What an optimal P, Q and G certificate looks like

Example 1: BeO⁻ at 1.27 Å (doublet), in 6-31+G

BeO⁻, with its nuclei 1.27 Å apart along z. We keep 9 electrons in 24 localized ROHF/6-31+G orbitals of the doublet, and freeze 4 core electrons. Filled in Hartree–Fock: 1 = σ(Be–O), 2 = πx(Be–O), 3 = πy(Be–O), 4 = sp(O). Half filled: 5 = sp(Be). Empty: 6 = σ*(Be–O), 7 = πx*(Be–O), 8 = πy*(Be–O). Outer (empty, and beyond the valence shells): 9–16 = s, s′, px, py, pz, px′, py′, pz′ on Be; 17–24 = s, s′, px, py, pz, px′, py′, pz′ on O.

H is the Hamiltonian in these orbitals, defined by its integrals rounded to doubles, and E₀ is its lowest doublet energy, in this finite basis and not the continuum. Energies are in millihartree, measured from the Hartree–Fock energy, rounded to −89.45430 hartree. Hartree–Fock means the solution that our iterations reach, which need not be the lowest. Bounds are proved, rounding errors included, and other numbers are only computed. The bounds are rounded outwards, and the windows between them come from the printed numbers. A solve can stop short of its optimum, usually by under 0.1 millihartree, so two solves of the same program can differ slightly.

A lower bound L comes from a semidefinite program that writes H − L as a sum of squares, plus terms that vanish at this electron number and spin. The P, Q and G conditions supply the squares O†O in which O is a sum of terms a_p a_q (P), of terms a†_p a†_q (Q), or of terms a†_p a_q and a constant (G). We take the state with S_z = S.

An upper bound comes from a trial state, for which we try two or more choices of orbitals and starting point, suggested by a rough solve of a larger program that also has squares of cubic operators, and keep the most promising. Apart from the bound, we compute the state's second-order perturbation correction, from a random sample of its terms if there are too many to sum.

A selected-CI trial state of about 500,000 determinants in natural orbitals gives E₀ ≤ −174.8, and second-order perturbation theory would lower its energy by 0.05. P, Q and G give E₀ ≥ −200.0, so the window between the bounds is 25.2 wide.

Each condition splits into blocks by the spin of O. Orbitals are numbered as above, with their spins. Every term of G has its Hartree–Fock mean subtracted. A block's weight is the sum of its squared coefficients, its rank counts its orthogonal squares that weigh over 1 millihartree, and its slack is the mean of its squares in the trial state. The slacks add up to the window, apart from rounding.
block | rank | weight | slack
same-spin P | 343 | 36000 | 3.00
opposite-spin P | 373 | 41000 | 4.03
same-spin Q | 0 | under 1 | 0.00
opposite-spin Q | 8 | 770 | 1.31
spin-conserving G | 136 | 24000 | 14.23
spin-flip G | 114 | 6400 | 2.55

Let Z be a block's Gram matrix, so that its squares sum to Σ Z_AB A†B over its terms A and B. A term's weight is Z_AA. Completing the square on A splits off Z_AA O†O, with O = Σ_B (Z_AB/Z_AA) B. The bound is tight only if O nearly annihilates the ground state. If Hartree–Fock dominates that state, O is built mostly of terms that annihilate Hartree–Fock, and uses the other terms X to cancel what correlation leaves. If X is nearly orthogonal to the rest of those, its best coefficient is about −Σ_B c_B ⟨X†B⟩/⟨X†X⟩, where the c_B are the coefficients of the terms that annihilate Hartree–Fock. Below, means are in the trial state, in thousandths.

Same-spin P. Here are some of its heaviest terms.
term | orbitals | weight
a24↓ a4↓ | outer pz′(O) and sp(O) | 310
a23↓ a3↓ | outer py′(O) and πy(Be–O) | 280
a24↑ a4↑ | outer pz′(O) and sp(O) | 280
a18↓ a1↓ | outer s′(O) and σ(Be–O) | 260
a18↑ a1↑ | outer s′(O) and σ(Be–O) | 240
a23↑ a3↑ | outer py′(O) and πy(Be–O) | 220
a18↑ a4↑ | outer s′(O) and sp(O) | 200
a18↓ a4↓ | outer s′(O) and sp(O) | 200

Complete the square on a24↓ a4↓. Its largest terms are these.
term B | orbitals | coefficient | ⟨B†B⟩
a24↓ a4↓ | outer pz′(O) and sp(O) | 1.00 | 0.29
a18↓ a4↓ | outer s′(O) and sp(O) | 0.47 | 0.88
a21↓ a4↓ | outer pz(O) and sp(O) | −0.45 | 0.72
a18↓ a1↓ | outer s′(O) and σ(Be–O) | 0.36 | 0.44
a22↓ a2↓ | outer px′(O) and πx(Be–O) | 0.22 | 0.16
With only the terms that annihilate Hartree–Fock, ⟨O†O⟩ would be 0.18. With all its terms it is 0.18.

Complete the square on a23↓ a3↓. Its largest terms are these.
term B | orbitals | coefficient | ⟨B†B⟩
a23↓ a3↓ | outer py′(O) and πy(Be–O) | 1.00 | 0.16
a18↓ a1↓ | outer s′(O) and σ(Be–O) | 0.68 | 0.44
a22↓ a2↓ | outer px′(O) and πx(Be–O) | 0.39 | 0.16
a20↓ a3↓ | outer py(O) and πy(Be–O) | −0.35 | 0.54
a6↓ a1↓ | σ*(Be–O) and σ(Be–O) | −0.25 | 3.3
a24↓ a4↓ | outer pz′(O) and sp(O) | 0.24 | 0.29
a17↓ a1↓ | outer s(O) and σ(Be–O) | −0.22 | 2.6
a18↓ a4↓ | outer s′(O) and sp(O) | 0.22 | 0.88
With only the terms that annihilate Hartree–Fock, ⟨O†O⟩ would be 0.19. With all its terms it is 0.19.

Opposite-spin P. Here are some of its heaviest terms.
term | orbitals | weight
a9↑ a9↓ | outer s(Be) | 280
a13↑ a13↓ | outer pz(Be) | 220
a18↑ a18↓ | outer s′(O) | 200
a5↑ a9↓ | sp(Be) and outer s(Be) | 190
a13↑ a9↓ | outer pz(Be) and outer s(Be) | 190
a24↑ a24↓ | outer pz′(O) | 180
a9↑ a12↓ | outer s(Be) and outer py(Be) | 180
a14↑ a14↓ | outer px′(Be) | 180

Complete the square on a9↑ a9↓. The largest term of O that doesn't annihilate Hartree–Fock is X = a2↑ a2↓, for πx(Be–O), with ⟨X†X⟩ = 944. The largest that do are these.
term B | orbitals | coefficient | ⟨B†B⟩ | ⟨X†B⟩
a9↑ a9↓ | outer s(Be) | 1.00 | 0.094 | −3
a11↑ a11↓ | outer px(Be) | 0.14 | 0.081 | −7
a12↑ a12↓ | outer py(Be) | 0.14 | 0.081 | 0
a18↑ a9↓ | outer s′(O) and outer s(Be) | −0.14 | 0.019 | 0
a9↑ a18↓ | outer s(Be) and outer s′(O) | −0.11 | 0.021 | 0
a24↑ a9↓ | outer pz′(O) and outer s(Be) | 0.11 | 0.012 | 0
These suggest −(−1.00·3 − 0.14·7)/944 = 0.004 for the coefficient of X, and the certificate has 0.018.
With only the terms that annihilate Hartree–Fock, ⟨O†O⟩ would be 0.54. With all its terms it is 0.08.

Complete the square on a24↑ a24↓. The largest term of O that doesn't annihilate Hartree–Fock is X = a4↑ a4↓, for sp(O), with ⟨X†X⟩ = 969. The largest that do are these.
term B | orbitals | coefficient | ⟨B†B⟩ | ⟨X†B⟩
a24↑ a24↓ | outer pz′(O) | 1.00 | 0.14 | −11
a21↑ a21↓ | outer pz(O) | 0.31 | 1.7 | −39
a18↑ a18↓ | outer s′(O) | 0.24 | 0.095 | −4
a9↑ a24↓ | outer s(Be) and outer pz′(O) | 0.22 | 0.018 | 2
a23↑ a23↓ | outer py′(O) | 0.21 | 0.17 | −2
These suggest −(−1.00·11 − 0.31·39 − 0.24·4 + 0.22·2 − 0.21·2)/969 = 0.025 for the coefficient of X, and the certificate has 0.046.
With only the terms that annihilate Hartree–Fock, ⟨O†O⟩ would be 2.3. With all its terms it is 0.32.

Opposite-spin Q. Here are some of its heaviest terms.
term | orbitals | weight
a†4↑ a†4↓ | sp(O) | 170
a†2↑ a†2↓ | πx(Be–O) | 57
a†1↑ a†4↓ | σ(Be–O) and sp(O) | 44
a†4↑ a†1↓ | sp(O) and σ(Be–O) | 40
a†4↑ a†3↓ | sp(O) and πy(Be–O) | 25
a†2↑ a†4↓ | πx(Be–O) and sp(O) | 24
a†1↑ a†3↓ | σ(Be–O) and πy(Be–O) | 18
a†2↑ a†1↓ | πx(Be–O) and σ(Be–O) | 16

Complete the square on a†4↑ a†4↓. The largest term of O that doesn't annihilate Hartree–Fock is X = a†8↑ a†8↓, for πy*(Be–O), with ⟨X†X⟩ = 957. The largest that do are these.
term B | orbitals | coefficient | ⟨B†B⟩ | ⟨X†B⟩
a†4↑ a†4↓ | sp(O) | 1.00 | 5.3 | −13
a†1↑ a†1↓ | σ(Be–O) | 0.52 | 2.1 | −8
a†2↑ a†2↓ | πx(Be–O) | 0.39 | 12.6 | −6
a†3↑ a†3↓ | πy(Be–O) | 0.39 | 12.6 | −84
a†1↑ a†4↓ | σ(Be–O) and sp(O) | 0.36 | 1.2 | −2
a†4↑ a†1↓ | sp(O) and σ(Be–O) | 0.34 | 1.2 | −2
a†7↑ a†2↓ | πx*(Be–O) and πx(Be–O) | −0.14 | 18.7 | 0
a†8↑ a†3↓ | πy*(Be–O) and πy(Be–O) | −0.14 | 18.7 | −6
These suggest −(−1.00·13 − 0.52·8 − 0.39·6 − 0.39·84 − 0.36·2 − 0.34·2 + 0.14·6)/957 = 0.055 for the coefficient of X, and the certificate has 0.069.
With only the terms that annihilate Hartree–Fock, ⟨O†O⟩ would be 16.2. With all its terms it is 3.4.

Spin-conserving G. Here are some of its heaviest terms.
term | orbitals | weight
a†1↓ a18↓ | outer s′(O) → σ(Be–O) | 400
a†1↑ a18↑ | outer s′(O) → σ(Be–O) | 350
a†4↓ a24↓ | outer pz′(O) → sp(O) | 320
a†4↑ a24↑ | outer pz′(O) → sp(O) | 300
a†3↓ a23↓ | outer py′(O) → πy(Be–O) | 290
a†1↓ a6↓ | σ*(Be–O) → σ(Be–O) | 280
a†2↑ a22↑ | outer px′(O) → πx(Be–O) | 260
a†1↓ a24↓ | outer pz′(O) → σ(Be–O) | 250

Complete the square on a†1↓ a18↓. The largest term of O that doesn't annihilate Hartree–Fock is X = a†8↑ a3↑, for πy(Be–O) → πy*(Be–O), with ⟨X†X⟩ = 959. The largest that do are these.
term B | orbitals | coefficient | ⟨B†B⟩ | ⟨X†B⟩
a†1↓ a18↓ | outer s′(O) → σ(Be–O) | 1.00 | 0.81 | 8
a†1↑ a18↑ | outer s′(O) → σ(Be–O) | 0.65 | 0.83 | 5
a†2↓ a22↓ | outer px′(O) → πx(Be–O) | 0.50 | 1.3 | 5
a†3↓ a23↓ | outer py′(O) → πy(Be–O) | 0.50 | 1.3 | 7
a†1↓ a24↓ | outer pz′(O) → σ(Be–O) | −0.42 | 0.26 | −3
a†1↓ a6↓ | σ*(Be–O) → σ(Be–O) | −0.39 | 4.7 | −29
a†4↓ a24↓ | outer pz′(O) → sp(O) | 0.38 | 1.0 | 4
These suggest −(1.00·8 + 0.65·5 + 0.50·5 + 0.50·7 + 0.42·3 + 0.39·29 + 0.38·4)/959 = −0.033 for the coefficient of X, and the certificate has −0.073.
With only the terms that annihilate Hartree–Fock, ⟨O†O⟩ would be 66.4. With all its terms it is 0.99.

Complete the square on a†1↓ a6↓. The largest term of O that doesn't annihilate Hartree–Fock is X = a†8↑ a3↑, for πy(Be–O) → πy*(Be–O), with ⟨X†X⟩ = 959. The largest that do are these.
term B | orbitals | coefficient | ⟨B†B⟩ | ⟨X†B⟩
a†1↓ a6↓ | σ*(Be–O) → σ(Be–O) | 1.00 | 4.7 | −29
a†1↑ a6↑ | σ*(Be–O) → σ(Be–O) | 0.67 | 4.6 | −14
a†1↓ a18↓ | outer s′(O) → σ(Be–O) | −0.55 | 0.81 | 8
a†1↑ a18↑ | outer s′(O) → σ(Be–O) | −0.47 | 0.83 | 5
a†2↓ a22↓ | outer px′(O) → πx(Be–O) | −0.38 | 1.3 | 5
a†3↓ a23↓ | outer py′(O) → πy(Be–O) | −0.38 | 1.3 | 7
a†3↓ a8↓ | πy*(Be–O) → πy(Be–O) | 0.35 | 18.8 | −84
a†2↓ a7↓ | πx*(Be–O) → πx(Be–O) | 0.35 | 18.8 | −59
These suggest −(−1.00·29 − 0.67·14 − 0.55·8 − 0.47·5 − 0.38·5 − 0.38·7 − 0.35·84 − 0.35·59)/959 = 0.104 for the coefficient of X, and the certificate has 0.158.
With only the terms that annihilate Hartree–Fock, ⟨O†O⟩ would be 188. With all its terms it is 2.9.

Spin-flip G. Here are some of its heaviest terms.
term | orbitals | weight
a†4↑ a24↓ | outer pz′(O) → sp(O) | 130
a†1↑ a18↓ | outer s′(O) → σ(Be–O) | 130
a†2↑ a22↓ | outer px′(O) → πx(Be–O) | 110
a†1↓ a18↑ | outer s′(O) → σ(Be–O) | 100
a†4↑ a18↓ | outer s′(O) → sp(O) | 100
a†1↑ a24↓ | outer pz′(O) → σ(Be–O) | 98
a†3↑ a18↓ | outer s′(O) → πy(Be–O) | 76
a†2↓ a22↑ | outer px′(O) → πx(Be–O) | 71

Complete the square on a†4↑ a24↓. The largest term of O that doesn't annihilate Hartree–Fock is X = a†21↑ a4↓, for sp(O) → outer pz(O), with ⟨X†X⟩ = 976. The largest that do are these.
term B | orbitals | coefficient | ⟨B†B⟩ | ⟨X†B⟩
a†4↑ a24↓ | outer pz′(O) → sp(O) | 1.00 | 0.42 | −12
a†4↑ a18↓ | outer s′(O) → sp(O) | 0.49 | 0.21 | 1
a†1↑ a18↓ | outer s′(O) → σ(Be–O) | 0.41 | 0.32 | −3
a†4↑ a21↓ | outer pz(O) → sp(O) | −0.32 | 3.0 | 39
a†3↑ a23↓ | outer py′(O) → πy(Be–O) | 0.29 | 0.47 | −3
These suggest −(−1.00·12 + 0.49·1 − 0.41·3 − 0.32·39 − 0.29·3)/976 = 0.027 for the coefficient of X, and the certificate has 0.043.
With only the terms that annihilate Hartree–Fock, ⟨O†O⟩ would be 4.3. With all its terms it is 0.44.

Complete the square on a†2↑ a22↓. The largest term of O that doesn't annihilate Hartree–Fock is X = a†6↑ a1↓, for σ(Be–O) → σ*(Be–O), with ⟨X†X⟩ = 982. The largest that do are these.
term B | orbitals | coefficient | ⟨B†B⟩ | ⟨X†B⟩
a†2↑ a22↓ | outer px′(O) → πx(Be–O) | 1.00 | 0.47 | −6
a†1↑ a18↓ | outer s′(O) → σ(Be–O) | 0.74 | 0.32 | −11
a†3↑ a23↓ | outer py′(O) → πy(Be–O) | 0.55 | 0.47 | −6
a†4↑ a24↓ | outer pz′(O) → sp(O) | 0.34 | 0.42 | −4
a†1↑ a24↓ | outer pz′(O) → σ(Be–O) | −0.29 | 0.21 | 6
a†4↑ a18↓ | outer s′(O) → sp(O) | 0.28 | 0.21 | 3
These suggest −(−1.00·6 − 0.74·11 − 0.55·6 − 0.34·4 − 0.29·6 + 0.28·3)/982 = 0.020 for the coefficient of X, and the certificate has 0.036.
With only the terms that annihilate Hartree–Fock, ⟨O†O⟩ would be 5.2. With all its terms it is 0.63.

Example 2: BeSi at 3.45 Å (triplet), in 6-31G

The definitions and methods carry over from above, with every symbol now referring to this example.

BeSi, with its nuclei 3.45 Å apart along z. We keep 6 electrons in 16 localized ROHF/6-31G orbitals of the triplet, and freeze 12 core electrons. Filled in Hartree–Fock: 1 = s(Be), 2 = s(Si). Half filled: 3 = px(Si), 4 = py(Si). Empty: 5 = px(Be), 6 = py(Be), 7 = pz(Be), 8 = pz(Si). Outer (empty, and beyond the valence shells): 9–12 = s, px, py, pz on Be; 13–16 = s, px, py, pz on Si.

H is the Hamiltonian in these orbitals, defined by its integrals rounded to doubles, and E₀ is its lowest triplet energy, in this finite basis and not the continuum. Energies are in millihartree, measured from the Hartree–Fock energy, rounded to −303.39793 hartree.

A selected-CI trial state of about 20,000 determinants in localized orbitals gives E₀ ≤ −71.22, and second-order perturbation theory would lower its energy by less than 0.01. P, Q and G give E₀ ≥ −80.43, so the window between the bounds is 9.21 wide.

block | rank | weight | slack
same-spin P | 159 | 12000 | 1.37
opposite-spin P | 168 | 14000 | 1.45
same-spin Q | 1 | 20 | 0.01
opposite-spin Q | 2 | 370 | 0.57
spin-conserving G | 58 | 6500 | 4.68
spin-flip G | 53 | 2200 | 1.11

Same-spin P. Here are some of its heaviest terms.
term | orbitals | weight
a9↓ a1↓ | outer s(Be) and s(Be) | 250
a15↓ a2↓ | outer py(Si) and s(Si) | 250
a9↑ a1↑ | outer s(Be) and s(Be) | 230
a12↓ a11↓ | outer pz(Be) and outer py(Be) | 220
a12↓ a10↓ | outer pz(Be) and outer px(Be) | 220
a11↓ a10↓ | outer py(Be) and outer px(Be) | 210
a16↓ a2↓ | outer pz(Si) and s(Si) | 200
a13↓ a2↓ | outer s(Si) and s(Si) | 190

Complete the square on a9↓ a1↓. Its largest terms are these.
term B | orbitals | coefficient | ⟨B†B⟩
a9↓ a1↓ | outer s(Be) and s(Be) | 1.00 | 0.10
a11↓ a6↓ | outer py(Be) and py(Be) | 0.20 | 0.0011
a10↓ a5↓ | outer px(Be) and px(Be) | 0.20 | 0.0011
a12↓ a7↓ | outer pz(Be) and pz(Be) | 0.17 | 0.0047
a7↓ a1↓ | pz(Be) and s(Be) | −0.13 | 1.6
a8↓ a7↓ | pz(Si) and pz(Be) | −0.06 | 0.97
With only the terms that annihilate Hartree–Fock, ⟨O†O⟩ would be 0.02. With all its terms it is 0.02.

Complete the square on a11↓ a10↓. Its largest terms are these.
term B | orbitals | coefficient | ⟨B†B⟩
a11↓ a10↓ | outer py(Be) and outer px(Be) | 1.00 | under 0.001
a6↓ a5↓ | py(Be) and px(Be) | 0.19 | 0.0016
a10↓ a6↓ | outer px(Be) and py(Be) | 0.09 | under 0.001
a11↓ a5↓ | outer py(Be) and px(Be) | −0.09 | under 0.001
a10↓ a4↓ | outer px(Be) and py(Si) | −0.05 | under 0.001
With only the terms that annihilate Hartree–Fock, ⟨O†O⟩ would be 0.00. With all its terms it is 0.00.

Opposite-spin P. Here are some of its heaviest terms.
term | orbitals | weight
a12↑ a12↓ | outer pz(Be) | 230
a11↑ a11↓ | outer py(Be) | 220
a12↑ a10↓ | outer pz(Be) and outer px(Be) | 200
a11↑ a10↓ | outer py(Be) and outer px(Be) | 190
a10↑ a11↓ | outer px(Be) and outer py(Be) | 190
a9↑ a12↓ | outer s(Be) and outer pz(Be) | 180
a11↑ a12↓ | outer py(Be) and outer pz(Be) | 180
a10↑ a12↓ | outer px(Be) and outer pz(Be) | 180

Complete the square on a12↑ a12↓. The largest term of O that doesn't annihilate Hartree–Fock is X = a1↑ a1↓, for s(Be), with ⟨X†X⟩ = 896. The largest that do are these.
term B | orbitals | coefficient | ⟨B†B⟩ | ⟨X†B⟩
a12↑ a12↓ | outer pz(Be) | 1.00 | 0.0047 | −2
a7↑ a7↓ | pz(Be) | 0.27 | 31.6 | −168
a9↑ a9↓ | outer s(Be) | 0.19 | 0.73 | −25
a12↑ a7↓ | outer pz(Be) and pz(Be) | −0.19 | 0.12 | 10
a7↑ a12↓ | pz(Be) and outer pz(Be) | −0.18 | 0.13 | 11
a12↑ a9↓ | outer pz(Be) and outer s(Be) | −0.10 | 0.0038 | 0
These suggest −(−1.00·2 − 0.27·168 − 0.19·25 − 0.19·10 − 0.18·11)/896 = 0.062 for the coefficient of X, and the certificate has 0.076.
With only the terms that annihilate Hartree–Fock, ⟨O†O⟩ would be 5.0. With all its terms it is 0.01.

Complete the square on a10↑ a11↓. Its largest terms are these.
term B | orbitals | coefficient | ⟨B†B⟩
a10↑ a11↓ | outer px(Be) and outer py(Be) | 1.00 | under 0.001
a5↑ a6↓ | px(Be) and py(Be) | 0.25 | 0.012
a5↑ a11↓ | px(Be) and outer py(Be) | −0.17 | 0.0011
a10↑ a6↓ | outer px(Be) and py(Be) | −0.16 | 0.0023
a11↑ a10↓ | outer py(Be) and outer px(Be) | 0.05 | under 0.001
a6↑ a5↓ | py(Be) and px(Be) | 0.04 | 0.012
With only the terms that annihilate Hartree–Fock, ⟨O†O⟩ would be 0.00. With all its terms it is 0.00.

Same-spin Q. Here are some of its heaviest terms.
term | orbitals | weight
a†4↑ a†3↑ | py(Si) and px(Si) | 20

Opposite-spin Q. Here are some of its heaviest terms.
term | orbitals | weight
a†2↑ a†2↓ | s(Si) | 340

Complete the square on a†2↑ a†2↓. The largest term of O that doesn't annihilate Hartree–Fock is X = a†8↑ a†8↓, for pz(Si), with ⟨X†X⟩ = 973. The largest that do are these.
term B | orbitals | coefficient | ⟨B†B⟩ | ⟨X†B⟩
a†2↑ a†2↓ | s(Si) | 1.00 | 20.9 | −120
a†3↑ a†3↓ | px(Si) | 0.15 | 6.3 | 0
a†4↑ a†4↓ | py(Si) | 0.15 | 6.3 | 0
a†4↑ a†15↓ | py(Si) and outer py(Si) | −0.04 | 7.0 | 0
a†3↑ a†14↓ | px(Si) and outer px(Si) | −0.04 | 7.0 | 0
These suggest −(−1.00·120)/973 = 0.123 for the coefficient of X, and the certificate has 0.143.
With only the terms that annihilate Hartree–Fock, ⟨O†O⟩ would be 20.5. With all its terms it is 1.6.

Spin-conserving G. Here are some of its heaviest terms.
term | orbitals | weight
a†2↓ a15↓ | outer py(Si) → s(Si) | 300
a†1↓ a9↓ | outer s(Be) → s(Be) | 270
a†2↓ a13↓ | outer s(Si) → s(Si) | 250
a†2↓ a16↓ | outer pz(Si) → s(Si) | 240
a†1↑ a9↑ | outer s(Be) → s(Be) | 240
a†2↓ a2↓ | s(Si) | 110
a†2↓ a8↓ | pz(Si) → s(Si) | 110
a†3↑ a14↑ | outer px(Si) → px(Si) | 110

Complete the square on a†2↓ a15↓. The largest term of O that doesn't annihilate Hartree–Fock is X = a†15↑ a2↑, for s(Si) → outer py(Si), with ⟨X†X⟩ = 974. The largest that do are these.
term B | orbitals | coefficient | ⟨B†B⟩ | ⟨X†B⟩
a†2↓ a15↓ | outer py(Si) → s(Si) | 1.00 | 0.68 | −19
a†2↓ a4↓ | py(Si) → s(Si) | −0.11 | 1.9 | 33
a†4↑ a2↑ | s(Si) → py(Si) | −0.06 | 6.6 | −8
a†1↓ a11↓ | outer py(Be) → s(Be) | 0.06 | 0.22 | 0
a†16↑ a11↑ | outer py(Be) → outer pz(Si) | −0.06 | 0.34 | 0
a†13↓ a15↓ | outer py(Si) → outer s(Si) | −0.06 | 0.70 | 0
These suggest −(−1.00·19 − 0.11·33 + 0.06·8)/974 = 0.023 for the coefficient of X, and the certificate has 0.028.
With only the terms that annihilate Hartree–Fock, ⟨O†O⟩ would be 0.90. With all its terms it is 0.20.

Complete the square on a†1↓ a9↓. The largest term of O that doesn't annihilate Hartree–Fock is X = a†9↑ a1↑, for s(Be) → outer s(Be), with ⟨X†X⟩ = 901. The largest that do are these.
term B | orbitals | coefficient | ⟨B†B⟩ | ⟨X†B⟩
a†1↓ a9↓ | outer s(Be) → s(Be) | 1.00 | 1.3 | −25
a†1↑ a9↑ | outer s(Be) → s(Be) | 0.42 | 1.1 | 0
a†5↓ a10↓ | outer px(Be) → px(Be) | 0.27 | 0.23 | 0
a†6↓ a11↓ | outer py(Be) → py(Be) | 0.26 | 0.23 | 0
a†7↓ a12↓ | outer pz(Be) → pz(Be) | 0.23 | 0.34 | 0
a†5↑ a10↑ | outer px(Be) → px(Be) | 0.19 | 0.33 | 0
These suggest −(−1.00·25)/901 = 0.028 for the coefficient of X, and the certificate has 0.034.
With only the terms that annihilate Hartree–Fock, ⟨O†O⟩ would be 2.5. With all its terms it is 0.26.

Spin-flip G. Here are some of its heaviest terms.
term | orbitals | weight
a†2↑ a2↓ | s(Si) | 260
a†2↓ a16↑ | outer pz(Si) → s(Si) | 110
a†2↓ a15↑ | outer py(Si) → s(Si) | 100
a†1↑ a9↓ | outer s(Be) → s(Be) | 74
a†2↓ a13↑ | outer s(Si) → s(Si) | 58
a†8↑ a12↓ | outer pz(Be) → pz(Si) | 54
a†2↓ a12↑ | outer pz(Be) → s(Si) | 52
a†1↓ a9↑ | outer s(Be) → s(Be) | 47

Complete the square on a†2↑ a2↓. The largest term of O that doesn't annihilate Hartree–Fock is X = a†8↑ a1↓, for s(Be) → pz(Si), with ⟨X†X⟩ = 883. The largest that do are these.
term B | orbitals | coefficient | ⟨B†B⟩ | ⟨X†B⟩
a†2↑ a2↓ | s(Si) | 1.00 | 2.3 | 0
a†15↑ a15↓ | outer py(Si) | −0.31 | 0.31 | 0
a†14↑ a14↓ | outer px(Si) | −0.31 | 0.31 | 0
a†13↑ a13↓ | outer s(Si) | 0.23 | 2.8 | 0
a†16↑ a16↓ | outer pz(Si) | −0.18 | 0.84 | 0
a†3↑ a3↓ | px(Si) | −0.16 | 1.0 | −17
These suggest −(0.16·17)/883 = −0.003 for the coefficient of X, and the certificate has −0.012.
With only the terms that annihilate Hartree–Fock, ⟨O†O⟩ would be 1.2. With all its terms it is 0.98.

Complete the square on a†1↓ a9↑. The largest term of O that doesn't annihilate Hartree–Fock is X = a†9↓ a1↑, for s(Be) → outer s(Be), with ⟨X†X⟩ = 901. The largest that do are these.
term B | orbitals | coefficient | ⟨B†B⟩ | ⟨X†B⟩
a†1↓ a9↑ | outer s(Be) → s(Be) | 1.00 | 0.96 | 25
a†1↓ a12↑ | outer pz(Be) → s(Be) | −0.19 | 0.16 | 0
a†7↓ a9↑ | outer s(Be) → pz(Be) | 0.19 | 1.2 | −1
a†2↓ a12↑ | outer pz(Be) → s(Si) | 0.13 | 0.17 | 1
a†8↓ a9↑ | outer s(Be) → pz(Si) | −0.12 | 1.0 | 1
a†9↓ a9↑ | outer s(Be) | 0.08 | 0.51 | −11
a†7↓ a7↑ | pz(Be) | 0.08 | 3.4 | 0
These suggest −(1.00·25 − 0.19·1 + 0.13·1 − 0.12·1 − 0.08·11)/901 = −0.027 for the coefficient of X, and the certificate has −0.028.
With only the terms that annihilate Hartree–Fock, ⟨O†O⟩ would be 1.1. With all its terms it is 0.17.